Sturmian bounds for H₁₀⁹⁺ as a decagon

Nuclei 1–10, each of charge 1, are fixed in order around a regular decagon of side 1.2 about the origin of the xy plane, with 1 on the x axis. An electron in ℝ³, at distances r₁, …, r₁₀ from them, has H = −½Δ − 1/r₁ − … − 1/r₁₀ in atomic units. We enclose its ground energy E.

Bounds are rounded outwards (lower ones down, upper ones up). Gaps come from the printed bounds.

The point group D₁₀h makes all 10 sites equivalent. The table gives the distances Rᵢⱼ, the potential of the other charges Zⱼ, and ⟨H⟩ (rounded up) in each nucleus's own 1s orbital. Distances, overlaps and matrices are shown rounded, but used unrounded.
site | to 1–10 | Σ Zⱼ/Rᵢⱼ | 1s energy
1 | 1.2 (×2), 2.28 (×2), 3.14 (×2), 3.69 (×2), 3.88 | 3.98 | −4.10
Site 1 gives E ≤ −4.10, and merging all 10 units of charge gives E ≥ −50.

In the inner product of −½Δ + k²/2, k/rᵢ = Σₙ Pᵢₙ/n, where Pᵢₙ projects on the n² Sturmians of shell n about site i (hydrogen orbitals, all with exponent k). So H ≥ −k²/2 exactly when K = Σ ZᵢPᵢₙ/n is at most k (Birman–Schwinger). Past shell N, replacing 1/n by 1/(N+1) raises K and gives a lower bound on E, while replacing it by 0 gives an upper bound. As Σₙ Pᵢₙ = 1, either leaves a finite matrix.

For N = 1, K ≤ 5 + ½Σ ZᵢPᵢ₁, and that sum's nonzero eigenvalues are those of Mᵢⱼ = S(Rᵢⱼ)Zⱼ, with the overlap S(R) = (1+kR)e^(−kR). For a positive v, the top one lies between the least and greatest (Mv)ᵢ/vᵢ (Collatz–Wielandt). At k = 5.6, S(1.2) = 0.0093 and the rest are under 0.0005. Each row sums to 1 + 2×0.0093 + …, which unrounded is at most 1.019. So K ≤ 5 + 1.019/2 ≤ 5.6, and E ≥ −15.68.
For the upper bound, K ≥ Σ ZᵢPᵢ₁. At k = 1.85, S(1.2) = 0.350, S(2.28) = 0.077, S(3.14) = 0.020, S(3.69) = 0.0084 and S(3.88) = 0.0062. Each row sums to 1 + 2×0.350 + 2×0.077 + 2×0.020 + 2×0.0084 + 0.0062, which unrounded is at least 1.916. So K reaches 1.916 ≥ 1.85, and E ≤ −1.71125.

For N = 2, K ≤ 10/3 + Σ Zᵢ(2Pᵢ₁/3 + Pᵢ₂/6). The ground state is positive, hence symmetric, which leaves 3 functions: the 1s, the 2s and the 2p that points away from the centroid, each summed over equivalent sites and divided by the root of their number. With w = kR, overlaps along a bond are e^(−w) times −2w²/3 (1s, 2s), 1+w−2w²/3+w³/3 (2s, 2s), 2w(1+w)/3 (1s, facing 2p), w(1+w−w²)/3 (2s, facing 2p), 1+w−w³/3 (parallel 2pσ) and 1+w+w²/3 (2pπ). At k = 4.1, let G be the Gram matrix, and d be 4.1 − 10/3 divided by 2Zᵢ/3 or Zᵢ/6. Then G ≤ diag(d) proves K ≤ k.
G | 1s | 2s | 2p | d
1s | 1.088 | −0.246 | −0.095 | 1.15
2s | −0.246 | 1.473 | 0.163 | 4.6
2p | −0.095 | 0.163 | 1.255 | 4.6
diag(d) − G has the positive pivots 0.0617, 2.14 and 3.06, so E ≥ −8.405.

More shells, with k tuned, give these bounds in interval arithmetic. Only functions invariant under D₁₀h are needed, as the ground state is positive.
N | functions | tail 10/(N+1) | lower | upper | gap/(−E) | time
1 | 1 | 5 | −15.2 | −1.7 | 277% | 10 ms
2 | 3 | 10/3 | −8.32 | −2.56 | 118% | 10 ms
3 | 7 | 5/2 | −6.14 | −3.30 | 58% | 10 ms
4 | 13 | 2 | −5.35 | −3.96 | 29% | 10 ms
6 | 34 | 10/7 | −4.94 | −4.66 | 5.7% | 10 ms
8 | 70 | 10/9 | −4.897 | −4.835 | 1.3% | 20 ms
12 | 203 | 10/13 | −4.884 | −4.870 | 0.29% | 70 ms
16 | 444 | 10/17 | −4.8807 | −4.8754 | 0.11% | 0.2 s
20 | 825 | 10/21 | −4.8798 | −4.8769 | 0.059% | 0.9 s
From N = 12 to 20 the gap falls like N^−3.1. The upper bound passes site 1's −4.10 by N = 6. An uncertified Ritz calculation in 466 Gaussians gives −4.8786.

A cut only misprices the weight beyond it. Here, uncertified, are the N = 20 trial state's weights ⟨Pᵢₙ⟩ in percent, the Gaussians' ⟨1/rᵢ⟩ = −∂E/∂Zᵢ, and the same derivative of the N = 2 lower bound.
site | n=1 | 2 | 3 | 4 | 5 | 6 | n>6 | ⟨1/rᵢ⟩ | at N=2
1 | 7.2 | 13.0 | 16.6 | 17.5 | 16.8 | 14.0 | 14.9 | 0.561 | 1.53
So ⟨−½Δ⟩ ≈ −4.879 + 10×0.561 ≈ 0.73.

Multiplying every length by t, at N = 20, with the nuclear repulsion U ≥ 19.89/t:
t | E | gap/(−E) | E + U at least
0.25 | [−14.7370, −14.7359] | 0.0075% | 64.8
0.5 | [−8.6821, −8.6806] | 0.017% | 31.0
0.75 | [−6.2215, −6.2193] | 0.035% | 20.2
1 | [−4.8798, −4.8769] | 0.059% | 15.0
1.25 | [−4.0340, −4.0300] | 0.099% | 11.8
1.5 | [−3.4520, −3.4467] | 0.15% | 9.80
2 | [−2.7042, −2.6952] | 0.33% | 7.24
E rises with t (Lieb–Simon), so each row's lower bound holds out to the next, starting from −50 at t = 0. That keeps E + U above hydrogen's −0.5 for all t ≤ 2.